The transverse-field Ising model on a sawtooth ring of 6 triangles, at Γ = 3

With Pauli matrices on 12 sites, H = C − Γ Σ Xᵢ and C = Σ J ZᵢZⱼ over 18 bonds:
J = 2 on 1–2, 1–3, 3–5, 7–9, 9–11, 10–11
J = 1 on 1–11, 4–5, 7–8
J = −1 on 1–12, 2–3, 3–4, 5–6, 5–7, 6–7, 8–9, 9–10, 11–12
Bound the lowest energy E₀.

Bounds are rounded outwards (lower ones down, upper ones up), and the values g(b) are rounded down before they are summed. Errors come from the printed bounds.

C is least, −22, in 2 configurations, such as {2,3,4,8,9,10} down, which frustrates 1–11. So −22 − 12×3 = −58 ≤ E₀ ≤ −36, the energy with every X = 1. Give each site half of its bonds' energy, of size at most ½Σ|J|. Xᵢ anticommutes with that, so E₀ ≥ −4×√(3² + 1²) − 2×√(3² + 1.5²) − 2×√(3² + 2.5²) − 4×√(3² + 3²) ≥ −44.139.

No off-diagonal element is positive, so E₀ ≥ min Hψ/ψ over configurations, for any ψ > 0 (Barta). Take ψ = r^(C/2) with r = 0.851. If flipping site i raises C by 2bᵢ, then Hψ/ψ = Σ g(bᵢ) with g(b) = −b/2 − 3×0.851ᵇ, which is at least −4.14 at b = 6, −3.839 at 5, −3.574 at 4, −3.349 at 3, −3.173 at 2, −3.053 at 1, −3 at 0, −3.026 at −1, −3.143 at −2, −3.368 at −3, −3.721 at −4, −4.222 at −5, −4.899 at −6. The worst configuration at each value of C:
C | configurations | down spins of the worst | Hψ/ψ
−22 | 2 | {2,3,4,8,9,10} | 2g(6) + 2g(5) + 2g(4) + 2g(3) + 4g(2) ≥ −42.496
−18 | 16 | {1,5,6,7,11} | 2g(6) + 2g(5) + 2g(3) + 5g(2) + g(−2) ≥ −41.664
−16 | 28 | {2,3,4,8,9} | g(6) + 2g(5) + 2g(4) + g(3) + 4g(2) + g(0) + g(−3) ≥ −41.375
−14 | 36 | {1,2,3,4,8,9,10} | 2g(6) + 2g(5) + g(3) + 4g(2) + g(0) + g(−1) + g(−4) ≥ −41.746
−12 | 112 | {1,2,5,6,7,11} | g(6) + 2g(5) + g(4) + g(3) + 4g(2) + 2g(−2) + g(−3) ≥ −41.087
−10 | 116 | {2,3,4,8,10} | g(6) + g(5) + g(4) + g(3) + 3g(2) + 2g(1) + 2g(0) + g(−6) ≥ −41.426
−8 | 180 | {2,3,4,8} | g(6) + g(5) + g(4) + g(3) + 3g(2) + g(1) + g(0) + g(−1) + 2g(−4) ≥ −40.942
−6 | 372 | {1,3,5,8,9,10} | 2g(6) + 2g(3) + g(2) + g(1) + 4g(0) + g(−3) + g(−6) ≥ −41.471
−4 | 352 | {1,2,3,5,6,7,11} | g(6) + g(5) + g(3) + 3g(2) + g(1) + g(0) + g(−1) + g(−2) + g(−4) + g(−6) ≥ −41.689
−2 | 448 | {1,2,3,4,8,9,10,11} | 2g(5) + 5g(2) + 2g(−1) + g(−2) + 2g(−6) ≥ −42.536
0 | 612 | {1,2,3,5,7,11} | g(6) + 2g(3) + 2g(2) + g(0) + 2g(−1) + 2g(−2) + g(−4) + g(−6) ≥ −41.142
2 | 468 | {1,2,3,4,9,10,11} | g(5) + g(3) + 3g(2) + g(0) + 2g(−1) + 2g(−2) + 2g(−6) ≥ −41.843
4 | 432 | {1,2,3,5,7,8,11} | g(4) + g(3) + g(2) + g(1) + g(0) + 2g(−1) + 3g(−2) + g(−4) + g(−6) ≥ −40.25
6 | 436 | {1,2,3,4,7,9,11} | g(3) + 2g(2) + g(1) + 2g(0) + g(−1) + 2g(−2) + g(−3) + 2g(−6) ≥ −41.226
8 | 268 | {1…5,8,9,10,11} | g(3) + 2g(2) + 2g(0) + 2g(−1) + 2g(−2) + g(−5) + 2g(−6) ≥ −42.053
10 | 146 | {1,2,3,5,6,7,9,10,11} | g(2) + 2g(1) + 2g(0) + 2g(−1) + g(−2) + 2g(−4) + 2g(−6) ≥ −41.714
12 | 64 | {1…5,9,10,11} | g(1) + 3g(0) + 2g(−1) + 3g(−2) + g(−5) + 2g(−6) ≥ −41.554
14 | 8 | {1,2,3,5,7,9,10,11} | 2g(0) + 4g(−1) + 2g(−2) + 2g(−4) + 2g(−6) ≥ −41.63
So Barta's bound is E₀ ≥ −42.536.

The eigenvector certifies −39.63094 ≤ E₀ ≤ −39.63093. It has mean X ≈ 0.88, and weight ≈ 0.024 on the 2 minima of C. Optimized Barta and Rayleigh bounds, with sizes counted after symmetry, and errors from that upper end relative to the 3.63093 that it gains below −36:
  log ψ ∝ C (1 parameter): −42.511 (79%) and −39.524 (2.9%)
  a weight per bond (10 parameters): −41.180 (43%) and −39.539 (2.5%)
  + ZᵢZⱼ at distance 2 (22 parameters, 0.2 s): −40.246 (17%) and −39.6239 (0.19%)
  + all ZᵢZⱼ (36 parameters, 0.2 s): −40.095 (13%) and −39.6269 (0.11%)
  + any function of each bᵢ (45 parameters, 1 s): −39.787 (4.3%) and −39.6303 (0.017%)
Minimizing ⟨H⟩ subject only to ⟨O†O⟩ ≥ 0 needs no enumeration. It gives −39.957 (9.0%; 115 moments) with O spanned by 1 and single Paulis, −39.957 (9.0%; 266 moments) with bond ZZ too and −39.643 (0.33%; 1822 moments, 3 s) with all bond strings.

The two simple lower bounds at other fields, each retuned, with wC shared out among the sites and the rest bounded by C's minimum:
Γ | w | anticommutation ≥ | r | Barta ≥ | E₀ ≤
0.25 | 0.3 | −23.31 | 0.55 | −22.48 | −22.12
1 | 1 | −27.30 | 0.7063 | −25.80 | −23.93
10 | 1 | −122.81 | 0.9505 | −121.93 | −120.94